Temple's inequality for atoms coupled to cavities on two triangles that share a side

The bonds ⟨ij⟩ are 1–2, 1–3, 2–3, 2–4, 3–4. N bosonic excitations hop by −Σ t(bᵢ†bⱼ + bⱼ†bᵢ). On sites 1 and 4 a two-level atom holds at most one, at energy δ, and elsewhere a cavity holds any number, at energy 0. Enclose the lowest eigenvalue E₀ for
  (a) N = 4; t = 1; δ = 4
  (b) N = 4; t = 3; δ = 2

Bounds on energies and overlaps are rounded outwards (lower ones down, upper ones up). Percentages come from the rounded numbers as printed.

(a) Use the symmetric wavefunction ψ of the N positions, labelled by the sites' occupations. A hop from a site with n bosons then carries a factor n. No off-diagonal element is positive, so by Perron–Frobenius some ground state is nonnegative and has every symmetry. Up to the site permutations (1 4) and (2 3), the amplitudes (with their weights) are ψ₁ on 1300 (16), ψ₂ on 1210 (48), ψ₃ on 1201 (24), ψ₄ on 1111 (24), ψ₅ on 0400 (2), ψ₆ on 0310 (8), ψ₇ on 0220 (6). The weight w counts the configurations that share an amplitude, times N!/Π nᵢ!. H is symmetric for the squared norm Σ wψ², and ⟨H⟩ = Σ wψ(Hψ)/Σ wψ². On the amplitudes, H acts as
  (Hψ)₁ = 4ψ₁ − 3ψ₂ − 3ψ₃ − ψ₅ − ψ₆
  (Hψ)₂ = −ψ₁ + 2ψ₂ − ψ₃ − 2ψ₄ − ψ₆ − ψ₇
  (Hψ)₃ = −2ψ₁ − 2ψ₂ + 8ψ₃ − 2ψ₄
  (Hψ)₄ = −4ψ₂ − 2ψ₃ + 8ψ₄
  (Hψ)₅ = −8ψ₁ − 4ψ₆
  (Hψ)₆ = −2ψ₁ − 6ψ₂ − ψ₅ − 3ψ₇
  (Hψ)₇ = −8ψ₂ − 4ψ₆

Delete row and column 6. What is left maps (2, 2, 1, 1, 5, 5) to (−6, −6, −2, −2, −16, −16), so none of its levels is below the smallest entry-by-entry ratio of the second vector to the first (Barta). By interlacing, the second level of these equations is at least β = −16/5. Then ⟨(H − E₀)(H − β)⟩ ≥ 0 gives E₀ ≥ ⟨H⟩ − σ²/(β − ⟨H⟩), for a state of variance σ² with ⟨H⟩ < β (Temple), while E₀ ≤ ⟨H⟩.

ψ = (1, 1, 0, 0, 4, 4, 4) has Hψ = (−7, −7, −4, −4, −24, −24, −24), and
  ⟨ψ|ψ⟩ = 16 + 48 + 32 + 128 + 96 = 320
  ⟨ψ|Hψ⟩ = −112 − 336 − 192 − 768 − 576 = −1984
  ⟨Hψ|Hψ⟩ = 784 + 2352 + 384 + 384 + 1152 + 4608 + 3456 = 13120
So ⟨H⟩ = −1984/320 = −31/5 = −6.2 and σ² = 13120/320 − (1984/320)² = 2.56. In terms of the three sums, Temple's bound is (β⟨ψ|Hψ⟩ − ⟨Hψ|Hψ⟩)/(β⟨ψ|ψ⟩ − ⟨ψ|Hψ⟩), so E₀ ≥ [−(16/5)·(−1984) − 13120]/[−(16/5)·320 + 1984] = −529/75 ≥ −7.0534.

ψ = (3, 3, 1, 1, 10, 10, 10) has Hψ = (−20, −20, −6, −6, −64, −64, −64), and
  ⟨ψ|ψ⟩ = 144 + 432 + 24 + 24 + 200 + 800 + 600 = 2224
  ⟨ψ|Hψ⟩ = −960 − 2880 − 144 − 144 − 1280 − 5120 − 3840 = −14368
  ⟨Hψ|Hψ⟩ = 6400 + 19200 + 864 + 864 + 8192 + 32768 + 24576 = 92864
So ⟨H⟩ = −14368/2224 = −898/139 ≤ −6.4604 and σ² = 92864/2224 − (14368/2224)² ≈ 0.0182. Then E₀ ≥ [−(16/5)·(−14368) − 92864]/[−(16/5)·2224 + 14368] = −666/103 ≥ −6.4661. This state's squared overlap with the ground state is at least (β − ⟨H⟩)/(β − E₀) (Eckart), and so by the lower bound at least 0.998.

Hence −6.4661 ≤ E₀ ≤ −6.4604, a gap of 0.088% of the trial energy's depth below the best unsymmetrized configuration (at 0). Numerically (uncertified) E₀ ≈ −6.46192, so the lower bound has 73% of the slack.

(b) Now
  (Hψ)₁ = 2ψ₁ − 9ψ₂ − 9ψ₃ − 3ψ₅ − 3ψ₆
  (Hψ)₂ = −3ψ₁ − 4ψ₂ − 3ψ₃ − 6ψ₄ − 3ψ₆ − 3ψ₇
  (Hψ)₃ = −6ψ₁ − 6ψ₂ + 4ψ₃ − 6ψ₄
  (Hψ)₄ = −12ψ₂ − 6ψ₃ + 4ψ₄
  (Hψ)₅ = −24ψ₁ − 12ψ₆
  (Hψ)₆ = −6ψ₁ − 18ψ₂ − 3ψ₅ − 9ψ₇
  (Hψ)₇ = −24ψ₂ − 12ψ₆

Delete row and column 2. What is left maps (2, 1, 1, 5, 3, 2) to (−29, −14, −2, −84, −45, −36), so β = −18.

ψ = (2, 2, 1, 1, 4, 4, 4) has Hψ = (−47, −47, −26, −26, −96, −96, −96), and
  ⟨ψ|ψ⟩ = 64 + 192 + 24 + 24 + 32 + 128 + 96 = 560
  ⟨ψ|Hψ⟩ = −1504 − 4512 − 624 − 624 − 768 − 3072 − 2304 = −13408
  ⟨Hψ|Hψ⟩ = 35344 + 106032 + 16224 + 16224 + 18432 + 73728 + 55296 = 321280
So ⟨H⟩ = −13408/560 = −838/35 ≤ −23.9428 and σ² = 321280/560 − (13408/560)² ≈ 0.4539. Then E₀ ≥ [−18·(−13408) − 321280]/[−18·560 + 13408] = −1249/52 ≥ −24.0193.

ψ = (7, 7, 4, 4, 14, 14, 14) has Hψ = (−169, −169, −92, −92, −336, −336, −336), and
  ⟨ψ|ψ⟩ = 784 + 2352 + 384 + 384 + 392 + 1568 + 1176 = 7040
  ⟨ψ|Hψ⟩ = −18928 − 56784 − 8832 − 8832 − 9408 − 37632 − 28224 = −168640
  ⟨Hψ|Hψ⟩ = 456976 + 1370928 + 203136 + 203136 + 225792 + 903168 + 677376 = 4040512
So ⟨H⟩ = −168640/7040 = −527/22 ≤ −23.9545 and σ² = 4040512/7040 − (168640/7040)² ≈ 0.1161. Then E₀ ≥ [−18·(−168640) − 4040512]/[−18·7040 + 168640] ≥ −23.9741. This state's squared overlap with the ground state is at least 0.996.

Hence −23.9741 ≤ E₀ ≤ −23.9545, a gap of 0.082% of the trial energy's depth below the best unsymmetrized configuration (at 0). Numerically E₀ ≈ −23.9592, so the lower bound has 76% of the slack.